Seven quantum particles joined as a network of 12 bonds: bounds from springs

Seven distinguishable particles of mass 1 move in the three-dimensional continuum at zero total momentum. They are bonded along 12, 13, 16, 23, 24, 25, 27, 36, 45, 46, 56, 67, and H = Σpᵢ²/2mᵢ + Σ_bonds v(r), with ħ = 1. Bound the ground-state energy E for v = ln r and v = r³.

Bounds are rounded outwards (lower ones down, upper ones up), and the constants in their formulas in the safe direction; error margins can move even an exact value by one in its last digit. Percentages come from the printed numbers.

If the kinetic energy is at least Σap², with each p conjugate to its bond, then E is at least the sum of the lowest levels e(a) of ap² + v. The naive split divides each particle's 1/2m equally among its bonds. Any springs kr²/2 on the bonds give a split that wastes nothing: if their ground state has ⟨r²⟩ = (3/2)D on a bond, then a = kD²/2 and p = Σₗ⟨rₗ·r⟩pₗ/⟨r²⟩ (optimized Hall–Post). In the tables D, a and e are rounded down in turn, and sums count each bond of a row. For k = 1 the normal modes' z = ω² solve (z − 2)²(z − 4)²(z − 5)(z − 7) = 0, and are 2, 2, 4, 4, 5, 7, so Σω = ΣD ≈ 11.71.
bonds | naive a | D | a
12, 16, 23, 24, 25, 36, 46, 56 | 1/6 + 1/10 = 4/15 | 0.950313 | 0.451547
13, 45 | 1/6 + 1/6 = 1/3 | 0.999999 | 0.499999
27, 67 | 1/10 + 1/4 = 7/20 | 1.053867 | 0.555317

For v = ln r, scaling gives e(a) ≥ 1.04433 + (ln a)/2. The best springs obey k ∝ 1/D, solved by iteration (0.06 s) and rounded.
bond | naive e | e at k = 1 | tuned k | D | a | e
12 (×8) | 0.3834 | 0.6467 | 1 | 0.95816 | 0.45903 | 0.6550
13 (×2) | 0.4950 | 0.6977 | 0.94 | 1.01534 | 0.48453 | 0.6820
27 (×2) | 0.5194 | 0.7502 | 0.85 | 1.12492 | 0.53781 | 0.7342
Summing over bonds gives E ≥ 5.0960 (naive), 8.0694 (k = 1) and 8.0724 (tuned k). Parabolas α + 0.485 kr²/2 that touch v lie above it, so envelope theory gives Σα + (3/2)Σω ≤ −1.4339 + 17.2299 × √0.485, and E ≤ 10.5654. A Gaussian with variances sD has ⟨H⟩ ≤ 4.3075/s + 6 ln s + 4.3399, so E ≤ 8.3515 at s = 0.718. Write it as exp(−ρ²/4s). Any function of this hyperradius ρ sees at most −0.95723∇² + 12 ln ρ − 12.662 in 18 dimensions, the operator that reproduces those terms, so E ≤ 8.2971.
Thus 8.0724 ≤ E ≤ 8.2971. Relative to ⟨T⟩ = 6, the three splits fall short by 53%, 3.8% and 3.7%, and the envelope misses by 38%. Tuning the springs closes 1% of the gap left at k = 1.

For v = r³, scaling gives e(a) ≥ 3.45056 a^(3/5). The best springs obey k ∝ √D, solved by iteration (0.05 s) and rounded.
bond | naive e | e at k = 1 | tuned k | D | a | e
12 (×8) | 1.561 | 2.14146 | 0.96 | 0.967489 | 0.449296 | 2.13505
13 (×2) | 1.784 | 2.27651 | 0.98 | 1.015346 | 0.505154 | 2.29057
27 (×2) | 1.837 | 2.42445 | 1 | 1.058141 | 0.559831 | 2.43626
Summing over bonds gives E ≥ 19.730 (naive), 26.53360 (k = 1) and 26.53406 (tuned k). Parabolas α + 2.89 kr²/2 that touch v lie below it, so envelope theory gives Σα + (3/2)Σω ≥ −4.900 + 17.305 × √2.89, and E ≥ 24.518. A Gaussian with variances sD has ⟨H⟩ ≤ 4.3263/s + 75.552 s^(3/2), so E ≤ 26.623 at s = 0.271. Functions of its hyperradius see at most −0.96140∇² + 0.95036 ρ³ in 18 dimensions, so E ≤ 26.601.
Thus 26.53406 ≤ E ≤ 26.601. Relative to the best upper bound, the three splits fall short by 26%, 0.25% and 0.25%, and the envelope misses by 7.8%. Tuning the springs closes under 1% of the gap left at k = 1.